A local average in the hard-core lattice gas on the medial martini lattice with two types of bond

The infinite medial martini lattice has sites A to F in each cell (x,y). With a bare letter meaning cell 0, the bonds of type 1 are the translates of A–B, A–C, A–E(1,−1), A–F(0,−1), B–E, C–F, D–E, D–F and E–F(−1,0); those of type 2 are the translates of B–C, B–D and C–D. Each site holds n = 0 or 1 particles. The Boltzmann weight has a factor (1 − nᵢnⱼ) for each bond of type 1, 2^(nᵢnⱼ) for each bond of type 2 and (1/3)^nᵢ for each site. Bound ⟨nᵢ⟩ on site C, averaged over the lattice's symmetries, in any periodic Gibbs state.

Bounds are rounded outwards (lower ones down, upper ones up), and the gaps between them come from the printed numbers.

Averaging over lattice symmetries keeps a state Gibbs. In a Gibbs state any finite set of free sites has Boltzmann probabilities given its boundary (the Dobrushin–Lanford–Ruelle equations), but the boundary's distribution is unknown. So any quantity's average lies between its least and greatest conditional mean, and terms that average to zero by symmetry may be added to it first. The tables give these conditional means, with one boundary state for each distinct row of means, and in each ⟨X⟩ is the wanted average. Boundary states that break an exclusion, or leave the free sites no allowed state, cannot occur and are left out.

Let site 0 = B be free, with the boundary 1 = A, 2 = E, 3 = C, 4 = D. Take X = n₀ and Y = (n₃ + n₄)/2. By symmetry ⟨X⟩ = ⟨Y⟩.
boundary | odds 0:1 | X | Y | X − (X − Y) | X + (7/15)(X − Y)
0000 | 3:1 | 1/4 | 0 | 0 | 0.367
0001 | 3:2 | 2/5 | 1/2 | 0.500 | 0.353
0011 | 3:4 | 4/7 | 1 | 1.000 | 13/35
0100 | 1:0 | 0 | 0 | 0 | 0
0110 | 1:0 | 0 | 1/2 | 0.500 | −0.233
X − (X − Y) is least at 0000 and 0100, so ⟨X⟩ ≥ 0. X + (7/15)(X − Y) is greatest at 0011, so ⟨X⟩ ≤ 13/35.

Let sites 0 = A and 1 = B be free, with the boundary 2 = C, 3 = E(1,−1), 4 = F(0,−1), 5 = E, 6 = D. Take X = n₁, Y = (n₂ + n₆)/2, V = n₀ and W = n₅. By symmetry ⟨X⟩ = ⟨Y⟩ and ⟨V⟩ = ⟨W⟩.
boundary | odds 00:01:10 | X | Y | V | W | X + (2/5)(X − Y) − (2/5)(V − W) | X + (8/17)(X − Y) − (7/19)(V − W)
00000 | 3:1:1 | 1/5 | 0 | 1/5 | 0 | 1/5 | 0.220
00001 | 3:2:1 | 1/3 | 1/2 | 1/6 | 0 | 1/5 | 0.193
00010 | 3:0:1 | 0 | 0 | 1/4 | 1 | 0.300 | 0.276
00100 | 3:1:0 | 1/4 | 0 | 0 | 0 | 0.350 | 0.368
00101 | 3:2:0 | 2/5 | 1/2 | 0 | 0 | 0.360 | 0.353
00110 | 1:0:0 | 0 | 0 | 0 | 1 | 0.400 | 0.368
10001 | 3:4:0 | 4/7 | 1 | 0 | 0 | 0.400 | 44/119
10010 | 1:0:0 | 0 | 1/2 | 0 | 1 | 1/5 | 0.133
X + (2/5)(X − Y) − (2/5)(V − W) is least at 00000, 00001 and 10010, so ⟨X⟩ ≥ 1/5. X + (8/17)(X − Y) − (7/19)(V − W) is greatest at 10001, so ⟨X⟩ ≤ 44/119.

Let sites 0 = A, 1 = B and 2 = C be free, with the boundary 3 = E(1,−1), 4 = F(0,−1), 5 = E, 6 = D, 7 = F. Take X = (n₁ + n₂)/2, Y = n₀, V = (n₅ + n₇)/2 and W = n₆. By symmetry ⟨Y⟩ = ⟨V⟩ and ⟨X⟩ = ⟨W⟩.
boundary | odds 000:001:010:011:100 | X | Y | V | W | X − (5/12)(Y − V) + (6/23)(X − W) | X − (17/47)(Y − V) + (10/43)(X − W)
00000 | 9:3:3:2:3 | 1/4 | 3/20 | 0 | 0 | 0.253 | 0.254
00001 | 3:0:1:0:1 | 1/10 | 1/5 | 1/2 | 0 | 231/920 | 0.232
00010 | 9:6:6:8:3 | 7/16 | 3/32 | 0 | 1 | 0.252 | 0.273
00101 | 3:0:0:0:1 | 0 | 1/4 | 1 | 0 | 0.313 | 0.271
01000 | 9:3:3:2:0 | 5/17 | 0 | 0 | 0 | 0.371 | 265/731
01001 | 3:0:1:0:0 | 1/8 | 0 | 1/2 | 0 | 0.366 | 0.335
01010 | 9:6:6:8:0 | 14/29 | 0 | 0 | 1 | 0.348 | 0.362
01101 | 1:0:0:0:0 | 0 | 0 | 1 | 0 | 0.417 | 0.362
X − (5/12)(Y − V) + (6/23)(X − W) is least at 00001, so ⟨X⟩ ≥ 231/920. X − (17/47)(Y − V) + (10/43)(X − W) is greatest at 01000, so ⟨X⟩ ≤ 265/731.

Using every such identity gives a linear program for the boundary states' probabilities. Each row below adds one set of free sites, which replaces any that it contains. Gaps are relative to |⟨nᵢ⟩|, which is 0.278 at the last row's midpoint.
region added | unknowns | ⟨nᵢ⟩ ≥ | ⟨nᵢ⟩ ≤ | gap | time
each single site | 13 | 0.166 | 0.333 | 60% | 0.02 s
B, C | 15 | 0.230 | 0.333 | 37% | 0.02 s
A, B | 26 | 0.2746 | 0.2804 | 2.1% | 0.02 s
E(1,−1), A | 46 | 0.2746 | 0.2804 | 2.1% | 0.05 s
B, C, D | 42 | 0.2746 | 0.2804 | 2.1% | 0.04 s
A, B, C | 33 | 0.2758 | 0.2792 | 1.2% | 0.04 s
A, B, C, D | 27 | 0.2758 | 0.2792 | 1.2% | 0.03 s
A, B, C, D, E | 32 | 0.2780 | 0.2792 | 0.43% | 0.03 s
B(0,−1), C(0,−1), D(0,−1), F(0,−1), A, B | 60 | 0.27809 | 0.27856 | 0.17% | 0.09 s
B(0,−1), C(0,−1), D(0,−1), F(0,−1), A, B, C | 52 | 0.27809 | 0.27839 | 0.11% | 0.1 s

In row 10, the range is [0.1578, 0.3626] from one region and its own symmetries alone, [0.2780, 0.2789] with identities between single sites and [0.2780, 0.2784] with those between pairs. With the weight 2^(nᵢnⱼ) changed to w^(nᵢnⱼ), row 10 gives [0.2099, 0.2102] at w = 5/4, [0.2303, 0.2306] at w = 3/2, [0.3956, 0.3958] at w = 3 and [0.6333, 0.6339] at w = 5.